Spin-1 Ising chain, with J₁, J₂, K₁, D and h

An infinite chain has spins S = 0 or ±1. The energy is the sum over i of w = J₁Sᵢ₋₁Sᵢ + J₂Sᵢ₋₂Sᵢ + K₁Sᵢ₋₁²Sᵢ² + DSᵢ² − hSᵢ. Bound the least energy per site, E₀, over all sequences, for (J₁, J₂, K₁, D, h) = (−1, 6, 4, −2, 4), (1, 1, 2, 2, 3) and (−6, 6, 2, 2, 5).

A sequence is a walk v → v′ on 9 states, the last two symbols, and w(x) is the cost of appending x. For any function u, u(v′) − u(v) telescopes, so E₀ ≥ min [w + u(v′) − u(v)] over all steps. Any cycle's mean cost is an upper bound, and the best u reaches the minimum mean cycle.

For (−1, 6, 4, −2, 4), no step is cheaper than appending + to −0, so E₀ ≥ −6 − 2 − 4 = −12. Let fₖ(v) = min [w + fₖ₋₁(v′)], with f₀ = 0, be the least cost of k steps from v.

v | w(+) | w(0) | w(−) | f₁ | f₂ | f₃ | f₄
++ | 3 | 0 | 1 | 0 | −4 | −11 | −16
+0 | 0 | 0 | −4 | −4 | −6 | −16 | −19
+− | 5 | 0 | −1 | −1 | −12 | −17 | −17
0+ | −3 | 0 | 7 | −3 | −4 | −7 | −16
00 | −6 | 0 | 2 | −6 | −9 | −10 | −13
0− | −1 | 0 | 5 | −1 | −12 | −15 | −16
−+ | −9 | 0 | 13 | −9 | −9 | −13 | −20
−0 | −12 | 0 | 8 | −12 | −15 | −16 | −19
−− | −7 | 0 | 11 | −7 | −16 | −16 | −20

Cutting the walk into free pieces of k steps gives E₀ ≥ min fₖ/k = −12, −8, −17/3, −5. Karp's algorithm finds the cycle (++−−), which gives E₀ ≤ −4, leaving gaps of 53%, 27%, 11%, 6.7%. Gaps are relative to the full range of the energy per site, from the minimum to the maximum mean cycle, 15. Take u = min [fₖ + 4k] over k = 0 to 4. Then no excess Δ = w + u(v′) − u(v) + 4 is negative:

v | u | Δ(+) | Δ(0) | Δ(−)
++ | 0 | 7 | 0 | 0
+0 | −4 | 8 | 6 | 0
+− | −5 | 9 | 1 | 0
0+ | 0 | 1 | 0 | 6
00 | −2 | 0 | 4 | 4
0− | −4 | 2 | 0 | 5
−+ | −5 | 0 | 5 | 17
−0 | −8 | 0 | 10 | 16
−− | −8 | 0 | 4 | 15

Δ vanishes along −− → −+ → ++ → +− → −−, which repeats (++−−), so E₀ = K₁ + D − J₂ = −4. The only other such cycle, (+0−0), shares no state with it, so there is no residual entropy. Now vary h ≥ 0 alone. As E₀ is concave, certificates at the crossings and limits (not shown) prove the whole table.

a ground state | E₀ | range
(++−−) | −4 | 0 ≤ h ≤ 5
(++0−0) | (−15 − h)/5 | 5 ≤ h ≤ 55/6
(++00) | (−1 − 2h)/4 | 55/6 ≤ h ≤ 23/2
(++0) | (5 − 2h)/3 | 23/2 ≤ h ≤ 16
(+) | 7 − h | h ≥ 16

For (1, 1, 2, 2, 3), no step is cheaper than appending + to −0, so E₀ ≥ −1 + 2 − 3 = −2.

v | w(+) | w(0) | w(−) | f₁ | f₂ | f₃ | f₄
++ | 3 | 0 | 5 | 0 | 0 | −1 | −1
+0 | 0 | 0 | 4 | 0 | −1 | −1 | −1
+− | 1 | 0 | 7 | 0 | −2 | −2 | −2
0+ | 2 | 0 | 6 | 0 | 0 | −1 | −1
00 | −1 | 0 | 5 | −1 | −1 | −1 | −2
0− | 0 | 0 | 8 | 0 | −2 | −2 | −2
−+ | 1 | 0 | 7 | 0 | 0 | −1 | −1
−0 | −2 | 0 | 6 | −2 | −2 | −2 | −3
−− | −1 | 0 | 9 | −1 | −2 | −2 | −2

So E₀ ≥ min fₖ/k = −2, −1, −2/3, −3/4. Karp's algorithm finds the cycle (+00), which gives E₀ ≤ −1/3, leaving gaps of 18%, 7.1%, 3.6%, 4.5%. Gaps are relative to the full range, 28/3. Take u = min [fₖ + (1/3)k] over k = 0 to 4. Then no excess Δ = w + u(v′) − u(v) + 1/3 is negative:

v | u | Δ(+) | Δ(0) | Δ(−)
++ | 0 | 10/3 | 0 | 4
+0 | −1/3 | 2/3 | 0 | 10/3
+− | −4/3 | 8/3 | 0 | 22/3
0+ | 0 | 7/3 | 0 | 5
00 | −2/3 | 0 | 1/3 | 14/3
0− | −4/3 | 5/3 | 0 | 25/3
−+ | 0 | 4/3 | 0 | 6
−0 | −5/3 | 0 | 4/3 | 20/3
−− | −4/3 | 2/3 | 0 | 28/3

Δ vanishes along 00 → 0+ → +0 → 00, which repeats (+00), so E₀ = (D − h)/3 = −1/3. No other cycle ties. A cheapest fault, …(+00) 0 (+00)…, pays 1/3 on 00 → 00. Now vary h ≥ 0 alone.

a ground state | E₀ | range
(0) | 0 | 0 ≤ h ≤ 2
(+00) | (2 − h)/3 | 2 ≤ h ≤ 5
(+0) | (3 − h)/2 | 5 ≤ h ≤ 7
(++0) | (8 − 2h)/3 | 7 ≤ h ≤ 10
(+) | 6 − h | h ≥ 10

For (−6, 6, 2, 2, 5), no step is cheaper than appending + to −+, so E₀ ≥ −6 − 6 + 2 + 2 − 5 = −13.

v | w(+) | w(0) | w(−) | f₁ | f₂ | f₃ | f₄
++ | −1 | 0 | 9 | −1 | −2 | −4 | −10
+0 | 3 | 0 | 1 | 0 | −4 | −10 | −15
+− | 11 | 0 | −3 | −3 | −9 | −17 | −19
0+ | −7 | 0 | 15 | −7 | −8 | −9 | −11
00 | −3 | 0 | 7 | −3 | −10 | −11 | −12
0− | 5 | 0 | 3 | 0 | −9 | −16 | −17
−+ | −13 | 0 | 21 | −13 | −14 | −15 | −17
−0 | −9 | 0 | 13 | −9 | −16 | −17 | −18
−− | −1 | 0 | 9 | −1 | −14 | −16 | −17

So E₀ ≥ min fₖ/k = −13, −8, −17/3, −19/4. Karp's algorithm finds the cycle (++0−0), which gives E₀ ≤ −3, leaving gaps of 53%, 26%, 14%, 9.2%. Gaps are relative to the full range, 19. Take u = min [fₖ + 3k] over k = 0 to 4. Then no excess Δ = w + u(v′) − u(v) + 3 is negative:

v | u | Δ(+) | Δ(0) | Δ(−)
++ | 0 | 2 | 0 | 4
+0 | −3 | 5 | 2 | 0
+− | −8 | 12 | 1 | 0
0+ | −4 | 0 | 4 | 14
00 | −4 | 0 | 3 | 7
0− | −7 | 5 | 0 | 5
−+ | −10 | 0 | 10 | 26
−0 | −10 | 0 | 9 | 19
−− | −8 | 0 | 1 | 12

Δ vanishes along −0 → 0+ → ++ → +0 → 0− → −0, which repeats (++0−0), so E₀ = (J₁ − 2J₂ + K₁ + 3D − h)/5 = −3. No other cycle ties. A cheapest fault, …(++0−0) +++0−0 (++0−0)…, pays 2 on ++ → ++. Now vary h ≥ 0 alone.

a ground state | E₀ | range
(++0−0) | (−10 − h)/5 | 0 ≤ h ≤ 20/3
(++00) | −h/2 | 20/3 ≤ h ≤ 8
(+) | 4 − h | h ≥ 8